Temple and Schur bounds for Cu₃Gd as a triangle with a dangling site

Sites 1, 2, 3 are Cu²⁺ (s = 1/2); site 4 is Gd³⁺ (s = 7/2). H = Σ J Sᵢ·Sⱼ over 4 bonds (model values, cm⁻¹):
J = 100 on 1–2, 1–3
J = 80 on 2–3
J = −2 on 3–4
Bound E(S), the lowest energy of total spin S, and find the ground state's spin.

Bounds are rounded outwards (lower ones down, upper ones up), and the squared elements w and the terms of Schur's sum are rounded up. Errors and differences come from the printed numbers.

With S(…) summing spins, H is H₀ = 80 S₂·S₃ + 100 S₁·S(2,3) plus V = −2 S₃·S₄. If S(2,3) and S(1,2,3) have spins a and b, H₀ has Kambe's levels ε = −10 a(a+1) + 50 b(b+1) − 97.5. Also −2 S₃·S₄ ≥ −2×(1/2)×(7/2) = −3.5.

By Weyl, a sector's nth level is at least its nth ε − 3.5; ρ is this bound for n = 2. Its first Kambe state has ⟨H⟩ = η ≥ E, where each bond of V adds J × projection factors × the dot product of the groups it joins. V's squared elements w to other states follow from 6j symbols, and only nonzero ones are listed. Temple gives E ≥ η − Σw/(ρ − η) if η < ρ. The Schur complement gives E ≥ L if L < ρ and Σ w/(ε − 3.5 − L) ≤ η − L.

S = 4, 3 multiplets: (a, b) = (1, 1/2) at ε = −80, (0, 1/2) at −60, (1, 3/2) at 70.
  η = −80 − 2×(2/3)×(7/4) = −247/3, between −82.3334 and −82.3333, and ρ = −63.5.
  To (0, 1/2) at −60: w = 2²×49/48 < 4.084
  To (1, 3/2) at 70: w = 2²×35/36 < 3.889
  Temple: E ≥ −82.3334 − 7.973/18.8333 ≥ −82.757.
  Schur: L = −82.574 works, as 4.084/19.074 + 3.889/149.074 ≤ 0.2142 + 0.0261 = 0.2403 ≤ 0.2406.

S = 3, 3 multiplets: (a, b) = (1, 1/2) at ε = −80, (0, 1/2) at −60, (1, 3/2) at 70.
  η = −80 − 2×(2/3)×(−9/4) = −77, and ρ = −63.5.
  To (0, 1/2) at −60: w = 2²×27/16 = 6.75
  To (1, 3/2) at 70: w = 2²×3/4 = 3
  Temple: E ≥ −77 − 9.75/13.5 ≥ −77.723.
  Schur: L = −77.503 works, as 6.75/14.003 + 3/144.003 ≤ 0.4821 + 0.0209 = 0.503 ≤ 0.503.

Diagonalization certifies −82.53283 ≤ E(4) ≤ −82.53282. Errors from that upper end, relative to η − E ≈ −82.3333 + 82.53282 = 0.19952, with Schur and Ritz keeping the lowest Kambe states exactly:
  Weyl: ≥ −83.5 (485%)
  Temple: ≥ −82.757 (112%)
  1 state: ≥ −82.574 (21%), ≤ −82.3333 (100%)
  2 states: ≥ −82.53323 (0.21%), ≤ −82.514 (9.4%)
Second-order perturbation theory, −82.3333 − 4.084/20 − 3.889/150 ≈ −82.563, is too low by 15% of η − E.

For other spins Weyl gives E(5) ≥ 66.5 from (1, 3/2), E(2) ≥ 66.5 from (1, 3/2). So S = 4 is lowest, by between −77.503 + 82.53282 = 5.02982 and −77 + 82.53283 = 5.53283 cm⁻¹.